Lehmann's bounds on two ¹A₁′ levels of BH₃⁶⁺ (centred triangle, R = 0.8 bohr)

Two electrons move in the continuum around fixed nuclei: H(1), H(2) and H(3) form an equilateral triangle, at a distance R from B at its centre, where R = 0.8. In atomic units Ĥ = h₁ + h₂ + 1/r₁₂, with h = −∇²/2 − 5/r_B − 1/r_H(1) − 1/r_H(2) − 1/r_H(3). Energies omit the nuclear repulsion, 3·5/0.8 + 3·1/1.386 ≈ 20.915. The point group is D3h, with B at (0, 0, 0), H(1) at (0.80, 0, 0), H(2) at (−0.40, 0.69, 0) and H(3) at (−0.40, −0.69, 0). In the sector ¹A₁′ (totally symmetric), the levels are E₀ ≤ E₁ ≤ …, with each multiplet counted once. Enclose the lowest few together.

Energy bounds are rounded outwards (lower ones and ρ down, upper ones up), and certified gaps are rounded up. The height above E₀ and its percentage come from the printed bounds.

The states of h below −1.59 are counted by the eigenvalues above 1 of its Birman–Schwinger kernel. Expanding that in 2024 Sturmians, with a bound on the rest, shows that eigenvalue number 31 is at most 0.915, so there are only 30: 7×a₁′ + 6×e′ + 4×a₂″ + 3×e″ + a₂′. Gaussian orbitals |i⟩ approximate those, and 2×a₂″ + 3×e′ + 3×a₁′ + e″ more allow for correlation. Bounds on their residuals prove h ≥ Σ eᵢ|i⟩⟨i| − 1.59(1 − P), where P projects on all 43. These are the main ones used below, with their radius about the centre of charge, their mean inverse distance from each kind of centre (which shows where they sit) and their e:

orbital | √⟨r²⟩ | ⟨1/r_B⟩ | ⟨1/r_H(1)⟩ | e
1a₁′ | 0.345 | 5.00 | 1.25 | −16.250
2a₁′ | 1.06 | 1.58 | 1.08 | −6.073
3a₁′ | 1.5 | 0.81 | 0.76 | −3.357
4a₁′ | 2.2 | 0.76 | 0.58 | −2.942
5a₁′ | 2.3 | 0.53 | 0.55 | −2.081
6a₁′ | 2.9 | 0.46 | 0.44 | −1.904
7a₁′ | 3.7 | 0.44 | 0.36 | −1.732

Without repulsion a configuration has its bare energy, the sum of its e. A state with an electron outside P is only known to lie above −16.250 − 1.59 = −17.840, a ceiling on every bound from these orbitals. Bazley's projection restores part of the repulsion: by Cauchy–Schwarz, 1/r₁₂ is at least the operator that is (Q r₁₂ Q)⁻¹ on a set Q of configurations and 0 elsewhere, so that replacement lowers every level.

Alone in Q, a configuration is lifted by 1/⟨r₁₂⟩, which is less than its true ⟨1/r₁₂⟩, while the others stay at their bare energies. The lowest few are:

sector | configuration | bare | ⟨r₁₂⟩ | bare + 1/⟨r₁₂⟩ | ⟨1/r₁₂⟩
¹A₁′ | (1a₁′)² | −16.250 − 16.250 = −32.500 | 0.4365 | −30.21 | 3.13
¹A₁′ | 1a₁′ 2a₁′ | −16.250 − 6.073 = −22.323 | 1.024 | −21.35 | 1.43
¹A₁′ | 1a₁′ 3a₁′ | −16.250 − 3.357 = −19.607 | 1.453 | −18.92 | 0.814
¹A₁′ | 1a₁′ 4a₁′ | −16.250 − 2.942 = −19.192 | 2.050 | −18.70 | 0.702
¹A₁′ | 1a₁′ 5a₁′ | −16.250 − 2.081 = −18.331 | 2.182 | −17.87 | 0.528
¹A₁′ | 1a₁′ 6a₁′ | −16.250 − 1.904 = −18.154 | 2.783 | −17.79 | 0.463
¹A₁′ | 1a₁′ 7a₁′ | −16.250 − 1.732 = −17.982 | 3.463 | −17.69 | 0.418

That projection supplies a ρ ≤ Eₙ. Take the lowest n Ritz functions ψ of K correlated Gaussians, with upper bounds λ and residuals r = (Ĥ − λ)ψ. If their matrix of (Ĥ − x)(Ĥ − ρ) has k negative eigenvalues, then at least k levels lie between x and ρ, so Eₙ₋ₖ > x. That is Lehmann's bound. Even with half its kinetic energy, h is certified to stay above −30. So with T the electrons' kinetic energy and any s > 0, Ĥ + c ≥ (T + s)/2 for c = 60 + s/2. Dividing the product by Ĥ + c gives a weighted bound, in which (ρ + c)μ takes the place of ‖r‖² when x is near λ, for a certified μ ≥ 2⟨r|(T + s)⁻¹|r⟩. For comparison, "one by one" estimates the gap from applying that to single functions from the top down, each taking as its ρ the better of the result for the level above and Bazley's bound on it.

¹A₁′ has 10·11/2 (a₁′⊗a₁′) + 9·10/2 (e′⊗e′) + 6·7/2 (a₂″⊗a₂″) + 4·5/2 (e″⊗e″) + 1·2/2 (a₂′⊗a₂′) = 132 configurations. With Q made from the lowest orbitals:

orbitals | size of Q | E₀ ≥ | E₁ ≥ | E₂ ≥
1 | 1 | −30.210 | −22.323 | −19.607
3 | 2 | −30.197 | −22.323 | −19.607
4 | 4 | −30.101 | −21.270 | −19.607
5 | 5 | −30.098 | −21.265 | −19.607
8 | 10 | −30.097 | −21.264 | −19.192
13 | 16 | −30.090 | −21.264 | −19.192
18 | 30 | −30.067 | −21.218 | −18.914
30 | 66 | −30.054 | −21.202 | −18.891
36 | 94 | −30.016 | −21.181 | −18.874
43 | 132 | −29.754 | −21.046 | −18.856

Take n = 2, ρ = −18.856, s = 20 and c = 70. In brackets is each Ritz value's gap to its weighted lower bound, with both rounded outwards:

K | λ₀ | λ₁ | seconds
8 | −29.464 (0.609) | −20.823 (5.170) | 0.5
16 | −29.511 (0.145) | −20.955 (0.788) | 1.4
32 | −29.523 (0.015) | −20.969 (0.120) | 4.0
64 | −29.5243 (0.0011) | −20.971 (0.011) | 14
128 | −29.52439 (0.00012) | −20.97183 (0.00080) | 54
256 | −29.524397 (0.000013) | −20.97184 (0.00016) | 210

At K = 256, the certified gaps compare with the estimates from the matrix's diagonal alone:

level | ‖r‖²/(ρ − λ) | unweighted gap | μ(ρ + c)/(ρ − λ) | weighted gap | one by one
E₀ | 2.59/10.668397 ≈ 0.24 | 0.25 | 2.34×10⁻⁶·51.144/10.668397 ≈ 1.1×10⁻⁵ | 0.000013 | 1.3×10⁻⁵
E₁ | 2.46/2.11584 ≈ 1.2 | 1.2 | 6.04×10⁻⁶·51.144/2.11584 ≈ 0.00015 | 0.00016 | 0.00015

level | leading configurations (uncertified) | best enclosure | height above E₀
E₀ | (1a₁′)² 99% | [−29.524410, −29.524397] | —
E₁ | 1a₁′ 2a₁′ 96% | [−20.97200, −20.97184] | [8.552397, 8.552570] (±0.0010%)